⁸¹Zr in the p1/2–g9/2 shell model with a Gaussian force, spin 1/2

⁸¹Zr is modelled as two protons and three neutrons outside an inert ⁷⁶Sr core, in the finite basis of the orbits 1p1/2 and 0g9/2 at ε = 0 and 0.9 MeV. They interact only through the force v exp(−r₁₂²/b²), for oscillator orbitals of length b, with v = −30, −30, 6 and 6 MeV in triplet-even, singlet-even, triplet-odd and singlet-odd states. Bound E, the lowest of the 32 levels with spin I = 1/2 and either parity.

Bounds are rounded outwards (lower ones down, upper ones up). Gaps come from the printed numbers.

Diagonal elements of the interaction V, in MeV:
p1/2–p1/2, J = 0, 1: −0.78, −1.35
p1/2–g9/2, J = 4, 5: −1.10, −0.71 (T = 0) and 0.12, −0.47 (T = 1)
g9/2–g9/2, J = 0…9: −1.48, −0.81, −0.64, −0.64, −0.29, −0.53, −0.15, −0.64, −0.07, −1.69
Between J = 0 pairs in p1/2, g9/2, V ≈ [−0.78, −0.52; −0.52, −1.48].

Average over all determinants of protons (p1/2)², neutrons (p1/2)² (g9/2)¹. Pair counts times means of the unrounded V, isospin 0 then 1, are 3·(−1.354) + 3·(−0.778) for p1/2–p1/2 and 1·(−0.886) + 3·(−0.206) for p1/2–g9/2. With Σε = 0.9, this centroid, taken without regard to spin, is −7.00.

H is the sum over 10 pairs of V + (ε₁ + ε₂)/4, whose lowest eigenvalues, with their (J, T), are at least −1.437 (0⁺, 1), −1.435 (1⁺, 0), −1.241 (9⁺, 0) and −0.874 (4⁻, 0). So E ≥ 10·(−1.437) ≥ −14.37. By Sasaki's bound one pair state holds at most (5 − 1)/2 = 2 pairs, so filling the multiplets gives E ≥ 6·(−1.437) + 4·(−1.435) ≥ −14.37.

Minimizing ⟨H⟩ over two-body density matrices that obey necessary conditions gives a lower bound. Coupled to good angular momentum, the matrix has 18 entries, with ⟨I²⟩ = 3/4 and ⟨T²⟩ ≥ 3/4. D, Q and G require ⟨O†O⟩ ≥ 0 for O = aa, a†a† and a†a, and T1 and T2 require ⟨O†O + OO†⟩ ≥ 0 for a†a†a† and a†a†a, in blocks labelled by the rank, parity and isospin of O. Where a row's optimum clearly violates a block not yet imposed, one is named.
conditions | blocks, largest size | E ≥ | gap | violated eigenvalue | time
D | 14, 2 | −13.86 | 439% | G(1⁺, 0): −0.57 | 10 ms
DQ | 28, 2 | −13.86 | 439% | G(1⁺, 0): −0.57 | 10 ms
DG | 38, 2 | −8.50 | 133% | T2(3/2⁻, 1/2): −0.034 | 30 ms
DQG | 52, 2 | −8.50 | 133% | T2(3/2⁻, 1/2): −0.034 | 20 ms
+T1 | 93, 5 | −8.50 | 133% | T2(3/2⁻, 1/2): −0.034 | 70 ms
+T2 | 140, 16 | −8.18 | 114% | – | 0.1 s
From above, diagonalization in the better parity sector (487 states, 30 ms) gives −6.18. So −8.18 ≤ E ≤ −6.18 MeV, with the lower bound from the +T2 row, whose own certificate isn't printed. Gaps to that upper bound are shares of 1.75 MeV, the depth of V's lowest eigenvalue.

In the trial state, the DQG certificate's squares make up its gap of 2.32 MeV (G 96%, D 4%). Of its 24 G blocks, these matter most. Listed, from unrounded values, are the lowest eigenvalue at the DQ optimum, the MeV lost if the block is dropped, its squares' value in the trial state, and the main transitions in its leading square.
block | eigenvalue | loss | value | transitions
(5⁻, 0) | −0.40 | 0.91 | 0.79 | 91% g9/2→p1/2, 9% p1/2→g9/2
(1⁺, 0) | −0.57 | 0.64 | 0.21 | 82% g9/2→g9/2, 18% p1/2→p1/2
(1⁺, 1) | −0.17 | 0.59 | 1.11 | 59% g9/2→g9/2, 41% p1/2→p1/2
(9⁺, 0) | −0.18 | 0.053 | 0.04 | 100% g9/2→g9/2
(3⁺, 0) | −0.12 | 0.017 | 0.01 | 100% g9/2→g9/2
(5⁺, 0) | −0.18 | 0.0091 | 0.03 | 100% g9/2→g9/2
(4⁻, 0) | −0.31 | 0.0082 | 0.03 | 97% g9/2→p1/2

The orbits' occupations (uncertified), and the number of pairs in the fullest J = 0 isotriplet:
optimum | p1/2 | g9/2 | pairs
DQ | 2.05 | 2.95 | 6.00
DQG | 3.32 | 1.68 | 2.81
+T1 | 3.32 | 1.68 | 2.81
+T2 | 3.37 | 1.63 | 2.73
diagonalization | 2.63 | 2.37 | 1.52

The lowest level of each of these spins, with the same H, has these two lower bounds and upper bound:
I | DQG | +T2 | E ≤
1/2 | −8.50 | −8.18 | −6.18
3/2 | −8.52 | −8.19 | −5.37
5/2 | −8.55 | −8.17 | −5.62
7/2 | −8.58 | −8.12 | −4.98
9/2 | −8.58 | −8.05 | −7.33
11/2 | −8.56 | −7.95 | −4.87
13/2 | −8.52 | −7.80 | −5.37
These figures can't order I = 1/2, 3/2, 5/2, 7/2, 11/2 or 13/2 against I = 9/2.